Barta and Temple with polynomials for a quadratic-plus-quartic potential in a disc

(a) A particle in the unit disc, with ψ = 0 on the boundary, has H = −∇² + V with V = 12r² − 8r⁴ (ħ²/2m = 1). E₀ is its lowest energy with angular momentum ℓ = 1. Enclose E₀.
(b) As in (a), with V = 12r² − 20r⁴.
(c) As in (a), with V = 12r² − 30r⁴.

Bounds are rounded outwards (lower ones down, upper ones up), the second level without V is rounded down, and energy variances are rounded up. Gaps and percentages come from the rounded numbers as printed.

(a) Writing ψ = re^(iθ)f(r) makes f a radial function in 4 dimensions, with ∇²f = f″ + 3f′/r and weight r³.

If f > 0 inside, Barta's inequality gives E₀ ≥ inf U, where U = Hf/f.

For f = (1 − r²)(1 − r²/2) = 1 − 3r²/2 + r⁴/2, Hf = 12 − 26r⁴ + 18r⁶ − 4r⁸, and
  (2 − r²)(U − 12) = 36r² − 28r⁴ + 8r⁶ = 8r²(r² − 7/4)² + 23r²/2 ≥ 0
so E₀ ≥ 12.

For f = (1 − r²)(1 − 21r²/20 + 11r⁴/20) = 1 − 41r²/20 + 8r⁴/5 − 11r⁶/20, Hf = 82/5 − 132r²/5 − 31r⁴/5 + 178r⁶/5 − 97r⁸/5 + 22r¹⁰/5, and
  (1 − r)(1 + r)(20 − 21r² + 11r⁴)(U − 82/5) = 722r²/5 − 3244r⁴/5 + 4462r⁶/5 − 388r⁸ + 88r¹⁰ = r²(r² − 1/2)²[88(r² − 75/44)² + 3144/11] + (289/10)r²(r² − 19/34)² ≥ 0
so E₀ ≥ 82/5 = 16.4.

Without V the second level of this sector is j² > 49, with j the second zero of the Bessel function of order 1. As
  V = 12r² − 8r⁴ = r²(12 − 8r²) ≥ 0
H's second level is E₁ ≥ 49 = ρ. If E₁ ≥ ρ, then (H − E₀)(H − ρ) ≥ 0, so a state of mean energy η < ρ and variance σ² gives Temple's bounds η − σ²/(ρ − η) ≤ E₀ ≤ η.

For f = 1 − 2r² + 4r⁴/3 − r⁶/3, (H − 17)f = −1 + 14r² − 116r⁴/3 + 113r⁶/3 − 44r⁸/3 + 8r¹⁰/3. Averaging over the normalized measure, ⟨rⁿ⟩ = 4/(n + 4). Then
  ‖f‖² = ⟨1 − 4r² + 20r⁴/3 − 6r⁶ + 28r⁸/9 − 8r¹⁰/9 + r¹²/9⟩ = 1 − 8/3 + 10/3 − 12/5 + 28/27 − 16/63 + 1/36 = 293/3780
  (f, (H − 17)f) = ⟨−1 + 16r² − 68r⁴ + 134r⁶ − 1316r⁸/9 + 856r¹⁰/9 − 337r¹²/9 + 76r¹⁴/9 − 8r¹⁶/9⟩ = −1 + 32/3 − 34 + 268/5 − 1316/27 + 1712/63 − 337/36 + 152/81 − 8/45 = 433/11340
  ‖(H − 17)f‖² = ⟨1 − 28r² + 820r⁴/3 − 1158r⁶ + 23212r⁸/9 − 29960r¹⁰/9 + 7883r¹²/3 − 11800r¹⁴/9 + 416r¹⁶ − 704r¹⁸/9 + 64r²⁰/9⟩ = 1 − 56/3 + 410/3 − 2316/5 + 23212/27 − 8560/9 + 7883/12 − 23600/81 + 416/5 − 128/9 + 32/27 = 37/324
so η = 17 + (433/11340)/(293/3780) = 15376/879 and σ² = (37/324)/(293/3780) − (433/879)² < 1.24. Thus E₀ ≥ 15376/879 − 1.24/(49 − 15376/879) > 17.453.

So 17.453 ≤ E₀ ≤ 17.493, a gap of 0.27% of the kinetic energy (14.7). Numerically (uncertified) E₀ ≈ 17.4803. On the same scale the lower bounds 12.000, 16.400 and 17.453 miss it by 37%, 7.3% and 0.19%, and the upper by 0.086%.

(b) For f = (1 − r²)(1 − r²/2) = 1 − 3r²/2 + r⁴/2, Hf = 12 − 38r⁴ + 36r⁶ − 10r⁸, and
  (2 − r²)(U − 12) = 36r² − 52r⁴ + 20r⁶ = 20r²(r² − 13/10)² + 11r²/5 ≥ 0
so E₀ ≥ 12.

For f = (1 − r²)(1 − 4r²/5 + 2r⁴/5) = 1 − 9r²/5 + 6r⁴/5 − 2r⁶/5, Hf = 72/5 − 84r²/5 − 112r⁴/5 + 252r⁶/5 − 144r⁸/5 + 8r¹⁰, and
  (1 − r)(1 + r)(5 − 4r² + 2r⁴)(U − 72/5) = 228r²/5 − 992r⁴/5 + 1404r⁶/5 − 144r⁸ + 40r¹⁰ = r²(r² − 1/2)²[40(r² − 13/10)² + 456/5] + 8r²(r² − 17/20)² + 3r²/25 ≥ 0
so E₀ ≥ 72/5 = 14.4.

As
  V + 8 = 8 + 12r² − 20r⁴ = (1 − r²)(8 + 20r²) ≥ 0
H's second level is E₁ ≥ 49 − 8 = 41 = ρ.

For f = 1 − 3r²/2 + r⁴/2, (H − 16)f = −4 + 24r² − 46r⁴ + 36r⁶ − 10r⁸. Averaging over the normalized measure, ⟨rⁿ⟩ = 4/(n + 4). Then
  ‖f‖² = ⟨1 − 3r² + 13r⁴/4 − 3r⁶/2 + r⁸/4⟩ = 1 − 2 + 13/8 − 3/5 + 1/12 = 13/120
  (f, (H − 16)f) = ⟨−4 + 30r² − 84r⁴ + 117r⁶ − 87r⁸ + 33r¹⁰ − 5r¹²⟩ = −4 + 20 − 42 + 234/5 − 29 + 66/7 − 5/4 = −3/140
  ‖(H − 16)f‖² = ⟨16 − 192r² + 944r⁴ − 2496r⁶ + 3924r⁸ − 3792r¹⁰ + 2216r¹² − 720r¹⁴ + 100r¹⁶⟩ = 16 − 128 + 472 − 4992/5 + 1308 − 7584/7 + 554 − 160 + 20 = 6/35
so η = 16 + (−3/140)/(13/120) = 1438/91 and σ² = (6/35)/(13/120) − (18/91)² < 1.55. Thus E₀ ≥ 1438/91 − 1.55/(41 − 1438/91) > 15.740.

So 15.740 ≤ E₀ ≤ 15.803, a gap of 0.43% of the kinetic energy (14.7). Numerically (uncertified) E₀ ≈ 15.7577. On the same scale the lower bounds 12.000, 14.400 and 15.740 miss it by 26%, 9.2% and 0.12%, and the upper by 0.31%.

(c) For f = (1 − r²)(1 − 5r²/12) = 1 − 17r²/12 + 5r⁴/12, Hf = 34/3 + 2r² − 47r⁴ + 95r⁶/2 − 25r⁸/2, and
  (1 − r)(1 + r)(12 − 5r²)(U − 34/3) = 650r²/3 − 1862r⁴/3 + 570r⁶ − 150r⁸ = r²(r² − 3/4)²(345 − 150r²) + r²(1085/48 − 451r²/24) ≥ 0
so E₀ ≥ 34/3 > 11.333.

For f = (1 − r²)(1 − 3r²/5 + r⁴/5) = 1 − 8r²/5 + 4r⁴/5 − r⁶/5, Hf = 64/5 − 36r²/5 − 198r⁴/5 + 288r⁶/5 − 132r⁸/5 + 6r¹⁰, and
  (1 − r)(1 + r)(5 − 3r² + r⁴)(U − 51/4) = 1/4 + 66r² − 249r⁴ + 1203r⁶/4 − 132r⁸ + 30r¹⁰ = r²(r² − 2/3)²[30(r² − 23/15)² + 1493/60] + (208/3)r²(r² − 7/12)² + 1/4 ≥ 0
so E₀ ≥ 51/4 = 12.75.

As
  V + 18 = 18 + 12r² − 30r⁴ = (1 − r²)(18 + 30r²) ≥ 0
H's second level is E₁ ≥ 49 − 18 = 31 = ρ.

For f = 1 − 3r²/2 + r⁴/2, (H − 14)f = −2 + 21r² − 55r⁴ + 51r⁶ − 15r⁸. Averaging over the normalized measure, ⟨rⁿ⟩ = 4/(n + 4). Then
  ‖f‖² = ⟨1 − 3r² + 13r⁴/4 − 3r⁶/2 + r⁸/4⟩ = 1 − 2 + 13/8 − 3/5 + 1/12 = 13/120
  (f, (H − 14)f) = ⟨−2 + 24r² − 175r⁴/2 + 144r⁶ − 119r⁸ + 48r¹⁰ − 15r¹²/2⟩ = −2 + 16 − 175/4 + 288/5 − 119/3 + 96/7 − 15/8 = 19/840
  ‖(H − 14)f‖² = ⟨4 − 84r² + 661r⁴ − 2514r⁶ + 5227r⁸ − 6240r¹⁰ + 4251r¹² − 1530r¹⁴ + 225r¹⁶⟩ = 4 − 56 + 661/2 − 5028/5 + 5227/3 − 12480/7 + 4251/4 − 340 + 45 = 53/420
so η = 14 + (19/840)/(13/120) = 1293/91 and σ² = (53/420)/(13/120) − (19/91)² = 9285/8281. Thus E₀ ≥ 1293/91 − (9285/8281)/(31 − 1293/91) = 21609/1528 > 14.142.

So 14.142 ≤ E₀ ≤ 14.209, a gap of 0.45% of the kinetic energy (14.8). Numerically (uncertified) E₀ ≈ 14.1972. On the same scale the lower bounds 11.333, 12.750 and 14.142 miss it by 19%, 9.8% and 0.37%, and the upper by 0.080%.